A two-electron GaSb quantum dot in a magnetic field

Two electrons move in a continuous plane with ħω₀ = 3 meV of parabolic confinement and a perpendicular field of 3 T. GaSb is modelled by one band with m* = 0.041, dielectric constant 15.7 and |g*| = 9, taking 1 hartree = 27211.4 meV and μ_B = 0.057884 meV/T as exact. Is the ground state a singlet or a triplet?

Bounds on ε, on energies and on the fields at which levels change order are rounded outwards (lower ones down, upper ones up). Percentages come from the printed bounds.

In meV, ½ħω_c = 0.057884 × 3/0.041 = 4.23541, ħω = √(3² + 4.23541²) = 5.19025, and the effective hartree is 27211.4 × 0.041/15.7² = 4.52622. So the relative motion is p² + r²/4 + λ/r with λ = √(4.52622/5.19025) = 0.933843. If λ/r raises its lowest level of angular momentum m by ε, the energy is 5.19025(2 + m + ε) − 4.23541m, less 9 × 0.057884 × 3 = 1.5629 for the triplets of odd m. Only m ≥ 0 can win.

In the free state, Bazley gives ε ≥ min(λ/⟨r⟩, 2), and first order ε ≤ λ⟨r⟩/(2m + 1). The tangent 1/r ≥ 3/2a − r²/2a³ leaves an oscillator.
m | ⟨r⟩ | Bazley | a | tangent | first order
0 | √(π/2) | 0.745 | 1.6 | 0.8755 + 1(√0.5440 − 1), so 0.613 | 1.171
1 | (3/2)√(π/2) | 0.496 | 2.1 | 0.66703 + 2(√0.79833 − 1), so 0.454 | 0.586
2 | (15/8)√(π/2) | 0.397 | 2.5 | 0.5603 + 3(√0.8805 − 1), so 0.375 | 0.439

Now let f be that state times n powers of r. Rayleigh–Ritz gives upper bounds, and the inner projection λ/r ≥ λ|g⟩⟨g|r|g⟩⁻¹⟨g|, on the functions g = (free Hamiltonian − energy)f, gives lower ones.
m | at λ = 0 | simple bounds | n = 8
0 | 10.381 | [14.247, 16.459] | [15.28678, 15.28679]
1 | 9.772 | [12.346, 12.814] | [12.67257, 12.67258]
2 | 12.290 | [14.350, 14.569] | [14.51961, 14.51962]
The tangent at a = 2.9 puts m = 3 above 13.378 even with the Zeeman term, and rises by about 0.75 for each further m. So the ground state is the m = 1 triplet, with the m = 2 singlet 1.84703 to 1.84705 meV higher. The simple bounds already decide among the listed m.

The first five m have these energies at other fields, where a higher m may lie lower.
B (T) | ħω | λ | m = 0 | m = 1 | m = 2 | m = 3 | m = 4
0 | √(9 + 0²) = 3.000 | 1.228 | [9.541, 9.542] | [11.175, 11.176] | [13.683, 13.684] | [16.418, 16.419] | [19.248, 19.249]
0.75 | √(9 + 1.059²) = 3.181 | 1.193 | [10.031, 10.032] | [10.338, 10.339] | [12.343, 12.344] | [13.801, 13.802] | [16.138, 16.139]
1.5 | √(9 + 2.118²) = 3.672 | 1.110 | [11.342, 11.343] | [10.536, 10.537] | [12.321, 12.322] | [12.798, 12.799] | [14.944, 14.945]
4.5 | √(9 + 6.353²) = 7.026 | 0.8026 | [19.905, 19.906] | [15.775, 15.776] | [17.998, 17.999] | [15.909, 15.910] | [18.660, 18.661]
6 | √(9 + 8.47083²) = 8.98638 | 0.7097 | [24.717, 24.718] | [19.219, 19.220] | [21.952, 21.953] | [18.866, 18.867] | [22.205, 22.206]
9 | √(9 + 12.7062²) = 13.0556 | 0.5888 | [34.450, 34.451] | [26.448, 26.449] | [30.373, 30.374] | [25.456, 25.457] | [30.128, 30.129]

These selected pairs of levels provably change order:
m | n | between (T) | width/upper end | time
0 and 1 | 2 | 0.9424 and 0.9464 | 0.42% | 0.26 s
0 and 1 | 3 | 0.94421 and 0.94434 | 0.014% | 0.22 s
0 and 1 | 4 | 0.94426 and 0.94428 | 0.0021% | 0.25 s
1 and 3 | 8 | 4.86189 and 4.86190 | 0.00021% | 0.33 s